Ground-state phase diagram of the Ising model on the chain

The infinite chain has a site at every integer x, and R is the distance between two sites. Each site has a spin σ = ±1, and H = Σ J σᵢσⱼ + Σ Y σᵢσⱼσₖσₗ, counting each pair once, with couplings labelled by symmetry class. Y acts on every image of the straight row −1, 0, 1, 2 (1 per site).

class | R² | example | pairs per site
1 | 1 | 0 to 1 | 1
3 | 9 | 0 to 3 | 1

Bound the ground-state energy per site, E₀, for all real J₁, J₃ and Y.

With spatial averages C = ⟨σᵢσⱼ⟩ and U = ⟨σᵢσⱼσₖσₗ⟩, the energy per site is E = J₁C₁ + J₃C₃ + YU. An inequality that holds in every state of a small cluster can be averaged over all the cluster's symmetry images. That makes it a linear constraint on these moments in any configuration, periodic or not. Below, a, b, c, … are the values on a cluster's sites, in order, and brackets give the classes of their pairs.

On the straight row a at −1, b at 0, c at 1, d at 2, add these lines, whose means follow the arrows:
  −(ab + cd) → −2C₁
  abcd → U
Over 2⁴ states the least sum is −1, so L₁ = 1 − 2C₁ + U ≥ 0.
On the sites of L₁, add:
  −bc → −C₁
  −ad → −C₃
  abcd → U
Over 2⁴ states the least sum is −1, so L₂ = 1 − C₁ − C₃ + U ≥ 0.
On the sites of L₁, add:
  −bc → −C₁
  ad → C₃
  −abcd → −U
Over 2⁴ states the least sum is −1, so L₃ = 1 − C₁ + C₃ − U ≥ 0.
On the sites of L₁, add:
  bc → C₁
  −ad → −C₃
  −abcd → −U
Over 2⁴ states the least sum is −1, so L₄ = 1 + C₁ − C₃ − U ≥ 0.
On the sites of L₁, add:
  bc → C₁
  ad → C₃
  abcd → U
Over 2⁴ states the least sum is −1, so L₅ = 1 + C₁ + C₃ + U ≥ 0.
On the sites of L₁, add:
  ab + cd → 2C₁
  abcd → U
Over 2⁴ states the least sum is −1, so L₆ = 1 + 2C₁ + U ≥ 0.

These enclose a polytope with 5 vertices. As E is linear, its least value at a vertex bounds E₀ from below.

vertex | k with Lₖ = 0 | C₁ | C₃ | U | E
I | 1, 2, 3, 4 | 1 | 1 | 1 | J₁ + J₃ + Y
II | 3, 4, 5, 6 | −1 | −1 | 1 | Y − J₁ − J₃
III | 2, 4, 6 | −1/3 | 1 | −1/3 | (3J₃ − J₁ − Y)/3
IV | 1, 2, 5, 6 | 0 | 0 | −1 | −Y
V | 1, 3, 5 | 1/3 | −1 | −1/3 | (J₁ − 3J₃ − Y)/3

Periodic structures realize these:
I: σ = +1 everywhere.
II: σ = −1 only where x ≡ 0 mod 2 (2-site cell).
III: σ = −1 only where x ≡ 0 mod 3 (3-site cell).
IV: σ = −1 only where x ≡ 0 mod 4 (4-site cell).
V: σ = −1 only where x ≡ 0, 1, 2 mod 6 (6-site cell).

As all 5 are realized, the bound is always exact. A realized vertex is a ground state wherever no adjacent vertex (in brackets) is lower:
I: J₁ + J₃ ≤ 0 (II), J₁ + Y ≤ 0 (III), J₁ + J₃ + 2Y ≤ 0 (IV), J₁ + 3J₃ + 2Y ≤ 0 (V).
II: J₁ + J₃ ≥ 0 (I), J₁ + 3J₃ ≥ 2Y (III), J₁ + J₃ ≥ 2Y (IV), J₁ ≥ Y (V).
III: J₁ + Y ≥ 0 (I), 2Y ≥ J₁ + 3J₃ (II), J₁ ≥ 3J₃ + 2Y (IV).
IV: J₁ + J₃ + 2Y ≥ 0 (I), 2Y ≥ J₁ + J₃ (II), 3J₃ + 2Y ≥ J₁ (III), J₁ + 2Y ≥ 3J₃ (V).
V: J₁ + 3J₃ + 2Y ≥ 0 (I), Y ≥ J₁ (II), 3J₃ ≥ J₁ + 2Y (IV).

The last table starts from the box in which each moment has its own range, and admits the Lₖ by cluster size. It counts the region's vertices and those that a structure realizes. The searches whose results were kept took 0.5 s.

inequalities | vertices | realized | relative volume
none | 8 | 2 | 4.50
up to 4 sites | 5 | 5 | 1.00